Free energy of a spin-1/2 Heisenberg cluster on a ring of 11

Quantum spins a, b, c, d, e, f, g, h, i, j, k of size 1/2 have H = ΣJ S·S′ = a·b + a·k + b·c + c·d + d·e + e·f + f·g + g·h + h·i + i·j + j·k. With ħ and Boltzmann's constant 1, bound F = −T ln Z at T = 1.

Bounds are rounded outwards (lower ones down, upper ones up), and the gaps between them come from the printed numbers.

There are 2¹¹ = 2048 states. With X = S(S + 1) = 3/4, the means mₙ of Hⁿ over them are m₁ = 0, m₂ = ΣJ²XX′/3 = (11×(3/4)²)/3 = 33/16 and, with no triangles, m₃ = −ΣJ³XX′/6 = −(11×(3/4)²)/6 = −33/32. Exact integer traces give the next ones as 2937/256, −4455/256, 424809/4096, −2262183/8192.

Adding angular momenta, b·(a + c) ≥ −1, k·(a + j) ≥ −1, d·(c + e) ≥ −1, f·(e + g) ≥ −1, h·(g + i) ≥ −1 and i·j ≥ −3/4, so H ≥ −23/4. Parallel spins give the ceiling 11/4.

Z/2048 is the mean over the spectrum of φ(x) = exp(−x), whose derivatives alternate in sign. A Gauss, Radau or Lobatto rule replaces the spectrum by a few weighted nodes with the same first K moments. It fixes none, one or both of those two ends as nodes, and the others are the roots of an orthogonal polynomial. By Hermite's remainder it overestimates Z if it has a node at −23/4, and otherwise underestimates it.
K = 2: Radau gives (33/562) φ(−23/4) + (529/562) φ(33/92) ≈ 18.45 + 0.66, so F ≥ −10.575.
   Radau gives (11/14) φ(−3/4) + (3/14) φ(11/4) ≈ 1.663 + 0.014, so F ≤ −8.141.
K = 3: Lobatto gives (33/1462) φ(−23/4) + (176/215) φ(−3/8) + (27/170) φ(11/4) ≈ 7.092 + 1.191 + 0.010, so F ≥ −9.741.
   Gauss, from the roots of 16x² + 8x − 33, gives 0.4143 φ((−1 − √34)/4) + 0.5857 φ((−1 + √34)/4) ≈ 2.285 + 0.175, so F ≤ −8.524.
K = 4: Radau, from the roots of 3600x² − 592x − 6567, gives 0.007405 φ(−23/4) + 0.5107 φ(−1.271) + 0.4819 φ(1.435) ≈ 2.327 + 1.820 + 0.115, so F ≥ −9.075.
   Radau, from the roots of 80x² + 144x − 87, gives 0.24371 φ((−18 − √759)/20) + 0.67095 φ((−18 + √759)/20) + (39/457) φ(11/4) ≈ 2.377 + 0.416 + 0.005, so F ≤ −8.653.
K = 5: Lobatto, from the roots of 13840x² + 15040x − 18753, gives 0.003399 φ(−23/4) + 0.3327 φ(−1.828) + 0.5964 φ(0.7413) + 0.06753 φ(11/4) ≈ 1.068 + 2.070 + 0.284 + 0.004, so F ≥ −8.857.
   Gauss, from the roots of 208x³ + 296x² − 1009x − 396, gives 0.11860 φ(−2.8785) + 0.5782 φ(−0.3636) + 0.3032 φ(1.819) ≈ 2.110 + 0.832 + 0.049, so F ≤ −8.720.
K = 6: Radau, from the roots of x³ + 0.5178x² − 4.702x − 0.2525, gives 0.0014757 φ(−23/4) + 0.1830 φ(−2.419) + 0.56904 φ(−0.05342) + 0.24644 φ(1.954) ≈ 0.464 + 2.056 + 0.600 + 0.035, so F ≥ −8.774.
   Radau, from the roots of x³ + 3.011x² − 1.993x − 3.631, gives 0.066311 φ(−3.281) + 0.45665 φ(−0.9255) + 0.43211 φ(1.196) + 0.044931 φ(11/4) ≈ 1.764 + 1.152 + 0.131 + 0.003, so F ≤ −8.739.

Twenty traces took 3 s. Gaps are relative to −T ln 2048 − F, which is 1.12 at the last row's midpoint, and K = 11 is skipped.
K | F ≥ | F ≤ | gap
6 | −8.774 | −8.739 | 3.1%
7 | −8.7555 | −8.7470 | 0.76%
8 | −8.7505 | −8.7487 | 0.16%
9 | −8.74953 | −8.74916 | 0.033%
10 | −8.749313 | −8.749251 | 0.0055%
12 | −8.7492707 | −8.7492692 | 0.00013%
13 | −8.74926979 | −8.74926958 | 1.9×10⁻⁵%
For the lower bound at K = 6, the bond-by-bond floor −33/4 gives −8.836, and the floor −4.72 from a certified diagonalization gives −8.760.

The susceptibility has χT = tr M²e^(−H/T)/Z, with M = ΣSᶻ. The same rules bound that trace, on the spectrum weighted by M², and it is divided by the opposite bound on Z. The mean of M² over all states is ΣX/3 = 11/4, that of M²H is (2/9)ΣJXX′ = 11/8, and higher powers of H give 363/64, 319/64, 27379/1024, 38181/2048. With K = 12:
T | F ≥ | F ≤ | χT ≥ | χT ≤
4 | −30.767 | −30.766 | 2.408 | 2.409
2 | −15.800 | −15.799 | 2.078 | 2.079
1 | −8.750 | −8.749 | 1.501 | 1.502
1/2 | −5.926 | −5.923 | 0.790 | 0.796
1/4 | −5.23 | −5.09 | 0.20 | 0.81